The transverse-field Ising model on a 10-site fragment of the kagome lattice, at Γ = 1.5

With Pauli matrices on 10 sites, H = C − Γ Σ Xᵢ and C = Σ J ZᵢZⱼ over 12 bonds:
J = 1 on 1–2, 1–4, 2–4, 3–5, 3–6, 4–7, 5–6, 6–7, 6–8, 7–8, 8–9, 9–10
Bound the lowest energy E₀.

Bounds are rounded outwards (lower ones down, upper ones up), and the values g(b) are rounded down before they are summed. Errors come from the printed bounds.

C is least, −6, in 54 configurations, such as {4,6,9} down, which frustrates 1–2, 3–5, 7–8. So −6 − 10×1.5 = −21 ≤ E₀ ≤ −15, the energy with every X = 1. Give each site half of its bonds' energy, of size at most ½Σ|J|. Xᵢ anticommutes with that, so E₀ ≥ −√(1.5² + 0.5²) − 5×√(1.5² + 1²) − 3×√(1.5² + 1.5²) − √(1.5² + 2²) ≥ −19.459. That ignores frustration. Sharing out only 0.65C, and bounding the rest by C's minimum, E₀ ≥ −0.35×6 − √(1.5² + 0.325²) − 5×√(1.5² + 0.65²) − 3×√(1.5² + 0.975²) − √(1.5² + 1.3²) ≥ −19.161.

No off-diagonal element is positive, so E₀ ≥ min Hψ/ψ over configurations, for any ψ > 0 (Barta). Take ψ = r^(C/2) with r = 0.764. If flipping site i raises C by 2bᵢ, then Hψ/ψ = Σ g(bᵢ) with g(b) = −b/2 − 1.5×0.764ᵇ, which is at least −2.512 at b = 4, −2.169 at 3, −1.876 at 2, −1.646 at 1, −1.5 at 0, −1.464 at −1, −1.57 at −2, −1.864 at −3, −2.403 at −4. The worst configuration at each value of C:
C | configurations | down spins of the worst | Hψ/ψ
−6 | 54 | {4,6,9} | g(4) + g(3) + g(2) + 3g(1) + 4g(0) ≥ −17.495
−4 | 162 | {1,6,9} | g(4) + 2g(2) + 2g(1) + 3g(0) + 2g(−1) ≥ −16.984
−2 | 216 | {1,2,7,9} | 2g(3) + g(2) + 2g(1) + 2g(0) + 3g(−2) ≥ −17.216
0 | 216 | {6,9} | g(4) + g(2) + 2g(1) + 2g(0) + g(−1) + 2g(−2) + g(−3) ≥ −17.148
2 | 180 | {4,9} | g(3) + g(2) + g(1) + 2g(0) + 2g(−1) + 2g(−2) + g(−4) ≥ −17.162
4 | 108 | {1,9} | 2g(2) + g(1) + g(0) + 2g(−1) + 2g(−2) + g(−3) + g(−4) ≥ −17.233
6 | 56 | {1,3…9} | g(2) + g(1) + 2g(0) + g(−1) + 2g(−2) + 2g(−3) + g(−4) ≥ −17.257
8 | 24 | {9} | g(2) + g(1) + g(−1) + 4g(−2) + 2g(−3) + g(−4) ≥ −17.397
10 | 6 | {1…9} | g(1) + g(0) + 4g(−2) + 3g(−3) + g(−4) ≥ −17.421
12 | 2 | {} | g(−1) + 5g(−2) + 3g(−3) + g(−4) ≥ −17.309
So Barta's bound is E₀ ≥ −17.495.

The eigenvector certifies −16.60680 ≤ E₀ ≤ −16.60679. It has mean X ≈ 0.91, and weight ≈ 0.24 on the 54 minima of C. Optimized Barta and Rayleigh bounds, with sizes counted after symmetry, and errors from that upper end relative to the 1.60679 that it gains below −15:
  log ψ ∝ C (1 parameter): −17.485 (55%) and −16.577 (1.9%)
  a weight per bond (10 parameters): −17.091 (30%) and −16.586 (1.3%)
  + ZᵢZⱼ at distance 2 (18 parameters, 0.1 s): −16.743 (8.5%) and −16.6052 (0.099%)
  + all ZᵢZⱼ (30 parameters, 0.1 s): −16.690 (5.2%) and −16.60639 (0.025%)
  + any function of each bᵢ (35 parameters, 0.1 s): −16.640 (2.1%) and −16.60671 (<0.01%)
Minimizing ⟨H⟩ subject only to ⟨O†O⟩ ≥ 0 needs no enumeration. It gives −16.708 (6.3%; 98 moments) with O spanned by 1 and single Paulis, −16.708 (6.3%; 194 moments) with bond ZZ too and −16.60771 (0.057%; 1013 moments, 0.6 s) with all bond strings.

The two simple lower bounds at other fields, each retuned, with wC shared out among the sites and the rest bounded by C's minimum:
Γ | w | anticommutation ≥ | r | Barta ≥ | E₀ ≤
0.25 | 0.1 | −8.20 | 0.47 | −7.45 | −7.02
1 | 0.45 | −14.78 | 0.696 | −13.15 | −12.19
3 | 1 | −32.53 | 0.8595 | −31.50 | −30.88
10 | 1 | −100.80 | 0.9524 | −100.51 | −100.28